Contact forces on a line: energy bounds for AAAAABB with masses 1 : 1

Particles on a continuous line, at zero total momentum, have H = Σpᵢ²/2mᵢ − Σgᵢⱼ δ(xᵢ − xⱼ), with ħ = 1, masses m_A = 1 and m_B = 1, and couplings g_AA = 0, g_AB = 3 and g_BB = 2. Like particles are bosons. Bound the bottom E of the spectrum of AAAAABB, and test its stability.

Bounds given as decimals are rounded outwards (lower ones down, upper ones up), and decimal values of ε down. Percentages come from the printed numbers.

Pairs. If the kinetic energy is shared out as Σaᵢⱼpᵢⱼ², with pᵢⱼ conjugate to xᵢ − xⱼ, each attractive pair contributes at least −g²/4a. With μ the reduced mass, the naive a = 1/(12μ) drops the pairs' overall motion, and Hall and Post's a = (mᵢ + mⱼ)/(2μΣm) does not. Their optimized version also mixes spectators' momenta into each pᵢⱼ (particles are numbered alphabetically). Percentages are gaps to the best upper bound, relative to its size.
The attractive pairs AB and BB get a = (1/6, 1/6) and E ≥ 10 × (−27/2) − 6 = −141 (266%), or a = (2/7, 2/7) and E ≥ 10 × (−63/8) − 7/2 = −329/4 (113%). With p₁₆ = (p₁ − p₆)/2 − (6/31)(p₂ + p₃ + p₄ + p₅) − (4/31)p₇ and p₆₇ = (p₆ − p₇)/2, the shares can be a = (0.5190, 0.2857), rounded down, and E ≥ −46.86 (22%).

Orderings. Cut space into the orderings of the particles, and split each contact's g into shares y and y′ for the two orderings that meet there. In one ordering, give the particles numbers u that step up by y from left to right. Completing the squares |∂ᵢΨ + 2mᵢuᵢΨ|², with Σmu shifted to 0, absorbs those shares and leaves the energy ε = −2[Σmu² − (Σmu)²/Σm], so E ≥ min ε. One choice is y = g/2. Another is Barta's, 2mᵢuᵢ = −∂ᵢ ln ψ for ψ = exp(−Σκᵢⱼ|xᵢ − xⱼ|) with κ = μg, and then ε is ψ's local energy. Mirror images are counted together.
Here κ = 0 (AA), 3/2 (AB) and 1 (BB).
ordering | ε for y = g/2 | 2mu from ψ | its ε
AAAAABB | −87/7 | −3, −3, −3, −3, −3, 13/2, 17/2 | −319/4
AAAABAB | −279/7 | −3, −3, −3, −3, 7/2, 0, 17/2 | −241/4
AAAABBA | −215/7 | −3, −3, −3, −3, 7/2, 11/2, 3 | −175/4
AAABAAB | −279/7 | −3, −3, −3, 1/2, 0, 0, 17/2 | −199/4
AAABABA | −495/7 | −3, −3, −3, 1/2, 0, 11/2, 3 | −133/4
AAABBAA | −279/7 | −3, −3, −3, 1/2, 5/2, 3, 3 | −103/4
AABAAAB | −243/7 | −3, −3, −5/2, 0, 0, 0, 17/2 | −193/4
AABAABA | −423/7 | −3, −3, −5/2, 0, 0, 11/2, 3 | −127/4
AABABAA | −81 | −3, −3, −5/2, 0, 5/2, 3, 3 | −97/4
ABAAAAB | −171/7 | −3, −11/2, 0, 0, 0, 0, 17/2 | −223/4
ABAAABA | −45 | −3, −11/2, 0, 0, 0, 11/2, 3 | −157/4
BAAAAAB | −9 | −17/2, 0, 0, 0, 0, 0, 17/2 | −289/4
Halving is limited by AABABAA, where u = (0, 0, 3/2, 3, 9/2, 6, 6) and E ≥ −2[207/2 − 21²/7] = −81 (110%). Barta's choice is limited by AAAAABB, and gives E ≥ −319/4 (107%).

Best shares. Maximizing min ε, with y + y′ ≥ g at each contact, is a convex problem, whose solution is rounded here. The last column compares its multipliers with the orderings' probabilities in the best one-term trial state, each rounded so that they add up to 1.
ordering | y | ε | probability
AAAAABB | 0, 0, 0, 0, 3.18, 1 | −39.70 | 0.062 / 0.037
AAAABAB | 0, 0, 0, 2.24, −0.18, 2.65 | −39.70 | 0.078 / 0.055
AAAABBA | 0, 0, 0, 2.53, 1, 0.35 | −39.61 | 0.109 / 0.104
AAABAAB | 0, 0, 1.39, 0.76, 0, 2.84 | −39.57 | 0.085 / 0.071
AAABABA | 0, 0, 1.6, 0.47, 1.9, 0.16 | −39.75 | 0.120 / 0.135
AAABBAA | 0, 0, 1.83, 1, 1.1, 0 | −39.71 | 0.133 / 0.163
AABAAAB | 0, 0.6, 1.61, 0, 0, 2.97 | −39.69 | 0.082 / 0.074
AABAABA | 0, 0.74, 1.4, 0, 2.1, 0.03 | −39.54 | 0.120 / 0.141
AABABAA | 0, 0.9, 1.17, 1.17, 0.9, 0 | −39.76 | 0.067 / 0.085
ABAAAAB | −0.15, 2.4, 0, 0, 0, 3.06 | −39.65 | 0.070 / 0.061
ABAAABA | −0.06, 2.26, 0, 0, 2.26, −0.06 | −39.80 | 0.052 / 0.058
BAAAAAB | 3.15, 0, 0, 0, 0, 3.15 | −39.69 | 0.022 / 0.016
So E ≥ −39.80, and with six decimals in y, E ≥ −39.67 (3.0%, 0.1 s).

Upper bounds. The state exp(−Σ c × gap between neighbours) is continuous if each rate c depends only on the two groups that the gap separates, and an ordering then has weight Π1/c, as does its mirror image.
Barta's ψ has c = 3 (A|AAAABB), 17/2 (B|AAAAAB), 6 (AA|AAABB), 17/2 (AB|AAAAB), 15 (BB|AAAAA), 9 (AAA|AABB), 17/2 (AAB|AAAB) and 12 (ABB|AAAA), and the weighted mean of its ε gives E ≤ −36.69. Rates (3.8, 7.2, 7.1, 8.6, 13, 9.7, 9.3, 12) give −38.30, and a sum of six such terms gives −38.53 (4.7 s).

Result. The same method bounds the fragments, whose energies are the break-up thresholds. For the whole cluster, −39.67 ≤ E ≤ −38.53. The thresholds obey E(AAAABB) ≥ −30.83, E(AAABB) + E(AA) ≥ −22.39, E(AABB) + E(AAA) ≥ −14.46 and E(AAAAAB) ≥ −13.53, and the rest are no lower than the last, so AAAAABB is stable by at least 7.7.